The mixture A₄B₂ in a three-dimensional trap, with Coulomb forces

Four bosons A of mass 2 and two bosons B of mass 1 move in ℝ³, each with p²/2m + ½mx² (ħ = ω = 1). A pair at distance r has V = 0.5/r for AA, V = 1.5/r for AB and V = 4.5/r for BB. E is the ground-state energy.

Bounds, including those on the pairs' levels, are rounded outwards (lower ones down, upper ones up). The gap and its percentage come from the printed numbers.

The total mass is 8 + 2 = 10. Post's identity makes H − 3/2 a sum of pair terms ½wp² + ½kr² + V, with k = mm′/10 and w = (m + m′)²/(10mm′). Bazley's projection certifies their levels.
pair | number | k | w | √(wk) | first order | level ≥
AA | 6 | 2/5 | 2/5 | 0.4000 | 0.6000 + 0.5642 | 1.0874
AB | 8 | 1/5 | 9/20 | 0.3000 | 0.4500 + 1.3820 | 1.4220
BB | 1 | 1/10 | 2/5 | 0.2000 | 0.3000 + 3.5905 | 2.0741
So E ≥ 1.5 + 6 × 1.0874 + 8 × 1.4220 + 2.0741 = 21.4745.

The internal kinetic energy of A₄ and B₂ can be reshared, since any normalized mix of pᵢ − P/N, pⱼ − P′/N′ and two species' relative momentum is conjugate to r, with P and P′ their total momenta. A share s from N bosons of total mass M gives like pairs w = 4s/M, and n unlike pairs √w = Σ√(s(N − 1)²/Mn) + √((M + M′)²/10MM′n). A gives 0.85 (was 4/5) to AA and 0.15 (was 1/5) to AB; B gives 0.82 (was 4/5) to AB and 0.18 (was 1/5) to BB (0.57 s to optimize).
pair | w, rounded down | √(wk) | first order | level ≥
AA | 0.85 × 1/2 ≥ 0.42500 | 0.4123 | 0.6185 + 0.5557 | 1.1012
AB | [√(0.15 × 9/64) + √(0.82 × 1/16) + √(5/64)]² ≥ 0.42397 | 0.2912 | 0.4368 + 1.4027 | 1.4136
BB | 0.18 × 2 ≥ 0.36000 | 0.1897 | 0.2846 + 3.6863 | 2.0649
Now E ≥ 1.5 + 6 × 1.1012 + 8 × 1.4136 + 2.0649 = 21.4809.

From above take exp(−½Σar²), with a = 0.28 for AA, 0.096 for AB and −0.063 for BB. A pair has ⟨r²⟩ = (3/2)R and ⟨1/r⟩ = 2/√(πR), where R is its resistance in a network of conductances a. Modes within A have stiffness 4 × 0.28 + 2 × 0.096 = 1.312 and within B have stiffness 4 × 0.096 − 2 × 0.063 = 0.258. Energies are rounded up.
pair | R | (3/4)a(1/m + 1/m′) | (3/4)kR | ⟨V⟩ | all such pairs
AA | 2/1.312 ≈ 1.5244 | 0.2100 | 0.4574 | 0.4570 | 6.7464
AB | (3/4)/1.312 + (1/2)/0.258 + 1/0.7680 ≈ 3.812 | 0.1080 | 0.5718 | 0.8670 | 12.3744
BB | 2/0.258 ≈ 7.752 | −0.0945 | 0.5814 | 1.8238 | 2.3107
With the centre of mass, E ≤ 22.9315.

So 21.4809 ≤ E ≤ 22.9315. The gap 1.4506 is 13% of the trial state's Σ|⟨V⟩| = 11.5, and resharing gained little. Gaussians of the unrounded widths overshoot the reshared levels by totals of 0.1338 for AA, 0.8690 for AB and 0.3751 for BB, leaving 0.0727 for the trial state's extra kinetic energy and rounding.

Scaling every V gives:
V for AB | A's share to AB | Post | reshared | upper
0.3/r | 0.16 | 12.185 | 12.194 | 12.357
6/r | 0.18 | 44.436 | 44.436 | 50.499